Five neutrons in the 0h11/2 shell with an attraction in J = 8 pairs alone: bounds on the lowest I = 21/2 level

Five neutrons occupy one j = 11/2 orbit, a finite basis of 12 states. In MeV,
H = −n₈,
where n_J counts the pairs of angular momentum J = 0, 2, …, 10. The lowest level thus has as many J = 8 pairs as its quantum numbers permit. Bound E, the lowest of the three levels with total spin I = 21/2.

Bounds are rounded outwards (lower ones down, upper ones up), and the certificate's collected terms down. Gaps and percentages come from the printed numbers.

⟨H⟩ depends only on the mean n_J ≥ 0, so minimizing it under any conditions that every state obeys bounds E from below. There are 5·4/2 = 10 pairs, so E ≥ 10·(−1) = −10. Written as a sum over pairs, I² fixes X = 6 n₂ + 20 n₄ + 42 n₆ + 72 n₈ + 110 n₁₀ at I(I + 1) + 5·3·j(j + 1) = 483/4 + 2145/4 = 657. These sum rules give −9.13, at n₀ = 7/8 and n₈ = 73/8.

The square of the rank-k multipole operator (k = 2, …, 11) can't be negative. Recoupled into pairs, it is G_k = 5 + 2 Σ R_k(J) n_J ≥ 0, with R_k(J) = −12{11/2 11/2 J; 11/2 11/2 k} (a 6j symbol). With v particles unpaired (the seniority), the quasi-spin Casimir gives n₀ = (5 − v)(9 − v)/24. The levels divide into 1 with v = 3 and 2 with v = 5, so n₀ ≤ 1/2.

Of these 11 inequalities the minimum violates three. Each step imposes the violated one that raises the bound most. Bounds come from the unrounded minima.
1. G₂ = 5 + (10010 n₀ + 7562 n₂ + 2690 n₄ − 2590 n₆ − 5110 n₈ − 550 n₁₀)/5005 is −2.57 there. Imposing G₂ ≥ 0 gives E ≥ −7.57, at n₀ ≈ 1.42, n₈ ≈ 7.56 and n₁₀ ≈ 1.02. In its place, G₇ (which was −3.9) would give −7.81 and n₀ ≤ 1/2 would give −9.10.
2. G₇ = 5 − (461890 n₀ − 204782 n₂ + 127585 n₄ − 114855 n₆ + 182055 n₈ + 27775 n₁₀)/230945 is −3.9 there. Imposing G₇ ≥ 0 gives E ≥ −7.24, at n₀ ≈ 0.199, n₂ ≈ 1.40, n₈ ≈ 7.24 and n₁₀ ≈ 1.16. In its place, n₀ ≤ 1/2 would give −7.32.
Now all 11 hold. For a certificate, subtract the conditions with rounded multipliers, collect terms, and give all 10 pairs the lowest coefficient:
H ≥ H − 0.6088 G₂ − 0.08179 G₇ − 0.01028 (X − 657)
≥ 3.3010 − 1.0541 n₀ − 1.0541 n₂ − 0.4877 n₄ − 0.1574 n₆ − 1.0542 n₈ − 1.0541 n₁₀
≥ 3.3010 − 10·1.0542 ≥ −7.25. The unrounded certificate, which isn't printed, proves the stronger −7.24.
Leaving out one group at a time, the linear program falls to −7.81 without the even-rank G_k and to −7.32 without the odd-rank G_k, and can spare seniority.

Trial states in this sector bound E from above. The one of seniority 3, with n_J ≈ 0.50, 0.21, 1.89, 1.56, 2.35, 3.48, gives E ≤ −2.35. One of greatest G₂, with n_J ≈ 0.26, 0.50, 2.16, 1.36, 1.96, 3.75, gives E ≤ −1.95. The best I = 21/2 vector in 13 determinants (6 ms), with n_J ≈ 0.11, 0.84, 1.38, 1.18, 3.67, 2.82, gives E ≤ −3.66. The best vector's excess of 3.59 MeV over −7.25 comes from the certificate's terms (multiplier times value in the unrounded state), led by 0.6088·2.56 for G₂ (43%), 0.8968·1.18 for n₆ (29%), 0.5665·1.38 for n₄ (22%) and 0.08179·2.12 for G₇ (5%). The other 1% is rounding.

For O of the form a†a†a† (T1) or a†a†a (T2), the three-body terms of O†O + OO† ≥ 0 cancel, which leaves 28 matrix conditions on the n_J, of size ≤ 6. Step 2 violates 16, above all T2 at rank 9/2. That one implies 231 n₀ − 6 n₂ + 107 n₄ + 103 n₆ − 47 n₈ + 4 n₁₀ ≥ 0, where step 2 has −298, and this cut alone gives −5.96. With all 28, a minimum (uncertified) has n_J ≈ 0.31, 0.88, 0.39, 1.32, 5.05, 2.04.
conditions | E ≥ | gap | time
sum rules | −9.13 | 506% | <1 ms
linear program | −7.24 | 331% | <1 ms
+ T1 | −5.92 | 209% | 10 ms
+ T2 | −5.06 | 130% | 30 ms
Gaps to the upper bound are shares of the 1.08 MeV of binding below −2.58, the mean energy of all states. So −5.06 ≤ E ≤ −3.66 MeV, with the lower bound from the T2 row, whose own certificate isn't printed.

Nearby spins have these numbers of levels, two lower bounds and upper bound.
I | levels | linear program | + T1, T2 | E ≤
13/2 | 4 | −7.75 | −5.69 | −3.69
15/2 | 5 | −7.71 | −5.56 | −3.96
17/2 | 4 | −7.64 | −5.41 | −3.55
19/2 | 4 | −7.46 | −5.24 | −4.48
21/2 | 3 | −7.24 | −5.06 | −3.66
23/2 | 3 | −7.01 | −4.85 | −3.20
25/2 | 2 | −6.68 | −4.33 | −3.24
27/2 | 2 | −6.47 | −4.37 | −3.66
A further trial vector, of unrestricted spin, puts the ground state at or below −5.13. Run on all 17 possible spins, listed or not, the linear program leaves I ≤ 31/2 for it, the least bound among the rest being −5.09 at I = 35/2. Adding T1 and T2 leaves 3/2 ≤ I ≤ 19/2, the least bound among the rest being −5.09 at I = 35/2, where only the linear program was run.